A particle in a polyiamond of seven triangles

·· ▲A ▼B ▲C
▲D ▼E ▲F ▼G

These equilateral triangles of side 1 are joined along their common edges. Bound the lowest eigenvalue λ₁ of the continuum −∇² with hard walls. Is the uncorrected Crouzeix–Raviart level a lower bound?

Bounds are rounded outwards (lower ones down, upper ones up), and the tabulated levels μ are rounded down. Gaps and percentages come from the printed numbers.

The area is 7√3/4, so Faber–Krahn gives λ₁ ≥ 5.994. Along the three lattice directions, chord lengths ℓ are at most (2, 2, 2) in A, B, C, E, F and G; (2, 2, 1) in D. Each chord costs at least π²/ℓ², |∇ψ|² is 2/3 of the three squared derivatives' sum, and no triangle has a smaller Σ1/ℓ² than the first, so λ₁ ≥ (2π²/3)(1/4 + 1/4 + 1/4) ≥ 4.934.

Crouzeix–Raviart functions are linear on each triangle and match only at edge midpoints. Their lowest level μ obeys μu = 16u − 4s, where s sums u over the other edges of an edge's two triangles. By Collatz–Wielandt, the largest s/u for any positive u on the 7 inner edges bounds μ from below:

edge | u | s | s/u ≤
AB | 7 | 12 + 5 = 17 | 2.429
AE | 12 | 7 + 10 + 12 = 29 | 2.417
BC | 5 | 7 + 5 = 12 | 2.400
CG | 5 | 5 + 7 = 12 | 2.400
DE | 10 | 12 + 12 = 24 | 2.400
EF | 12 | 12 + 10 + 7 = 29 | 2.417
FG | 7 | 5 + 12 = 17 | 2.429

So μ ≥ 16 − 4×17/7 = 44/7, from AB and FG. Liu's bound 1/λ₁ ≤ 1/μ + (0.1893h)² allows for what such functions miss on triangles of side h. With h = 1 it gives λ₁ ≥ 5.130. From above, take a continuous piecewise linear ψ with these values on the lattice with h = 1/2, where dots lie on the wall:

         ·   ·   ·
       ·  11  10   ·
     ·  13  18  10   ·
   ·   7  13  11   ·
 ·   ·   ·   ·   ·

With Σψ² = 1153 and Σψψ′ = 2181 over neighbouring pairs, λ₁ ≤ 32(3459 − 2181)/(3459 + 2181) ≤ 7.252. On finer meshes, the same two methods give:

h | edges | μ | lower | upper | gap/upper | time
1/2 | 35 | 6.469 | 6.114 | 7.247 | 16% | 10 ms
1/4 | 154 | 6.581 | 6.485 | 6.794 | 4.5% | 20 ms
1/8 | 644 | 6.61666 | 6.5922 | 6.6719 | 1.2% | 30 ms
1/16 | 2632 | 6.62645 | 6.6203 | 6.6406 | 0.31% | 0.2 s (also bounding λ₂ to λ₅)

Given λ₂ ≥ 14.9 from the last mesh, Lehmann–Goerisch with 421 quartic functions narrows this to 6.629893 ≤ λ₁ ≤ 6.629907.

At h = 1, μ ≈ 6.343. With λ₁ ≈ 6.6299, and from h = 1 to 1/16, μ/λ₁ − 1 is −4.3%, −2.4%, −0.74%, −0.20% and −0.052%. So μ isn't seen to exceed λ₁ on these meshes, though only Liu's term guarantees a bound. That term accounts for 69% of the slack at h = 1/2 and 64% at 1/16.